Consistent marginals for the spin-1 XXZ two-leg ladder with single-ion anisotropy

Each cell n ∈ ℤ has spins aₙ and bₙ of length 1 (ħ = 1), and

H = Σₙ [−(aˣₙaˣₙ₊₁ + aʸₙaʸₙ₊₁) − (bˣₙbˣₙ₊₁ + bʸₙbʸₙ₊₁) − 1.5 (aᶻₙaᶻₙ₊₁ + bᶻₙbᶻₙ₊₁) + 0.5 (aˣₙbˣₙ + aʸₙbʸₙ) + 0.75 aᶻₙbᶻₙ − 0.5 [(aᶻₙ)² + (bᶻₙ)²]].

Bound the ground-state energy per cell, e, by requiring a cluster's density matrix to look translation invariant.

Gaps and percentages come from the printed, rounded numbers, unless stated otherwise.

On the consecutive sites a₁, b₁, a₂, b₂, a₃ (written a₁…a₃), sharing each term equally among its copies gives

K = −(1/2) (aˣ₁aˣ₂ + aʸ₁aʸ₂ + aˣ₂aˣ₃ + aʸ₂aʸ₃) − (bˣ₁bˣ₂ + bʸ₁bʸ₂) − (3/4) (aᶻ₁aᶻ₂ + aᶻ₂aᶻ₃) − (3/2) bᶻ₁bᶻ₂ + (1/4) (aˣ₁bˣ₁ + aʸ₁bʸ₁ + aˣ₂bˣ₂ + aʸ₂bʸ₂) + (3/8) (aᶻ₁bᶻ₁ + aᶻ₂bᶻ₂) − (1/6) [(aᶻ₁)² + (aᶻ₂)² + (aᶻ₃)²] − (1/4) [(bᶻ₁)² + (bᶻ₂)²],

whose translates add up to H. The lowest sectors of K begin at −4.150 for total Sᶻ = 0 (51 states), −4.79617 for ±1 (45) and −3.712 for ±2 (30). So e ≥ −4.79617 (bounds are verified and rounded outwards). Averaged over translations, the true state has the same reduced density matrix (marginal) on a₁b₁a₂ and a₂b₂a₃, and minimizing ⟨K⟩ under that condition raises the bound to −4.78866. To see what matters, each row below requires one more operator to have the same mean on all its copies in the cluster. Each was picked for its gain and simplicity, from up to 13 tried at that step. Any last rows that gained almost nothing are left out.

operator | copies' means in the previous optimal density matrix | e ≥ | part of the full gain so far | lost if only this row is dropped (from unrounded values)
(aᶻₙ)² | 0.988, 0.992, 1.000 | −4.78957 | 88% | 51%
aˣₙbˣₙ + aʸₙbʸₙ | −0.161, −0.157 | −4.78950 | 89% | 2%
{bₙ·aₙ, aₙ·aₙ₊₁} (anticommutator) | −2.189, −2.182 | −4.78948 | 89% | 2%
bˣₙaˣₙ₊₁ + bʸₙaʸₙ₊₁ | −0.055, −0.058 | −4.78930 | 91% | 4%
{aₙ·aₙ₊₁, aₙ₊₁·bₙ} (anticommutator) | −2.187, −2.184 | −4.78919 | 93% | 1%

The multipliers of these conditions add terms that cancel between translates. Rounded, they give the certificate

K′ = −0.5 (aˣ₁aˣ₂ + aʸ₁aʸ₂) − 0.5 (aˣ₂aˣ₃ + aʸ₂aʸ₃) − (bˣ₁bˣ₂ + bʸ₁bʸ₂) − 0.75 aᶻ₁aᶻ₂ − 0.75 aᶻ₂aᶻ₃ − 1.5 bᶻ₁bᶻ₂ + 0.36 (aˣ₁bˣ₁ + aʸ₁bʸ₁) + 0.14 (aˣ₂bˣ₂ + aʸ₂bʸ₂) + 0.375 aᶻ₁bᶻ₁ + 0.375 aᶻ₂bᶻ₂ − 0.09 (aᶻ₁)² − 1.39 (aᶻ₂)² + 0.98 (aᶻ₃)² − 0.25 (bᶻ₁)² − 0.25 (bᶻ₂)² − 0.12 {b₁·a₁, a₁·a₂} + 0.12 {b₂·a₂, a₂·a₃} + 0.21 (bˣ₁aˣ₂ + bʸ₁aʸ₂) − 0.21 (bˣ₂aˣ₃ + bʸ₂aʸ₃) − 0.09 {a₁·a₂, a₂·b₁} + 0.09 {a₂·a₃, a₃·b₂}.

The lowest sectors of K′ begin at −4.786 for total Sᶻ = 0, −4.78924 for ±1, −3.776 for ±2, −3.637 for ±3 and −3.931 for ±4. So e ≥ −4.78924. The last row's −4.78919 uses the multipliers before rounding, and the full −4.78866 uses all the conditions, in separate certificates.

Matrix-product states of bond dimension χ give e ≤ −4.7846 (χ = 2) and −4.7871 (χ = 4 to 32). The best product state found has −4.7500, so the correlation energy is about 0.0371. The table's three lower bounds impose no condition, equal means for the terms of H, and equal marginals. The gap from the third to −4.7871 is given relative to the correlation energy.

best cluster tried of each length | states | no condition | terms of H | marginals | gap | time
a₁…b₂ | 81 | −4.7939 | −4.7939 | −4.7939 | 18% | 0.4 s
a₁…a₃ | 243 | −4.79617 | −4.7890 | −4.78866 | 4.2% | 0.2 s
a₁…b₃ | 729 | −4.7914 | −4.7886 | −4.7885 | 3.8% | 0.9 s

Hence −4.7885 ≤ e ≤ −4.7871. The lower bound comes from the marginals on a₁…b₃, by a separate certificate that is not printed. On a₁…b₃, operators outside H close 7% of the gap left at −4.7886.

uncertified mean (a selection) | optimum on 5 spins | on 6 | trial state
aˣₙaˣₙ₊₁ + aʸₙaʸₙ₊₁ | 0.008 | 0.009 | 0.006
bˣₙbˣₙ₊₁ + bʸₙbʸₙ₊₁ | 0.010 | 0.009 | 0.006
aᶻₙaᶻₙ₊₁ | 0.986 | 0.986 | 0.987
bᶻₙbᶻₙ₊₁ | 0.985 | 0.986 | 0.987
aˣₙbˣₙ + aʸₙbʸₙ | −0.155 | −0.155 | −0.149
aᶻₙbᶻₙ | −0.992 | −0.992 | −0.993
(aᶻₙ)² | 0.993 | 0.993 | 0.994
(bᶻₙ)² | 0.993 | 0.993 | 0.994

The optimum has entropy 1.05 bits on a₁…a₃ but 1.07 on a₁b₁a₂, a drop that no translation-invariant state can have. On a₁…b₃ the drop is 1.0 bits.

With coefficient g on O = (aᶻₙ)² + (bᶻₙ)², equal marginals within a₁…b₃ and freshly optimized trial states with χ ≤ 16 give:

g | e ≥ | e ≤ | product state | gap | ⟨O⟩ at the optimum | in the trial state
−0.25 | −4.2925 | −4.2905 | −4.2500 | 4.9% | 1.982 | 1.985
−0.5 | −4.7885 | −4.7871 | −4.7500 | 3.8% | 1.986 | 1.987
−0.75 | −5.2853 | −5.2842 | −5.2500 | 3.2% | 1.988 | 1.990
−1 | −5.78262 | −5.78182 | −5.75000 | 2.5% | 1.990 | 1.991
−1.5 | −6.77843 | −6.77793 | −6.75000 | 1.8% | 1.993 | 1.993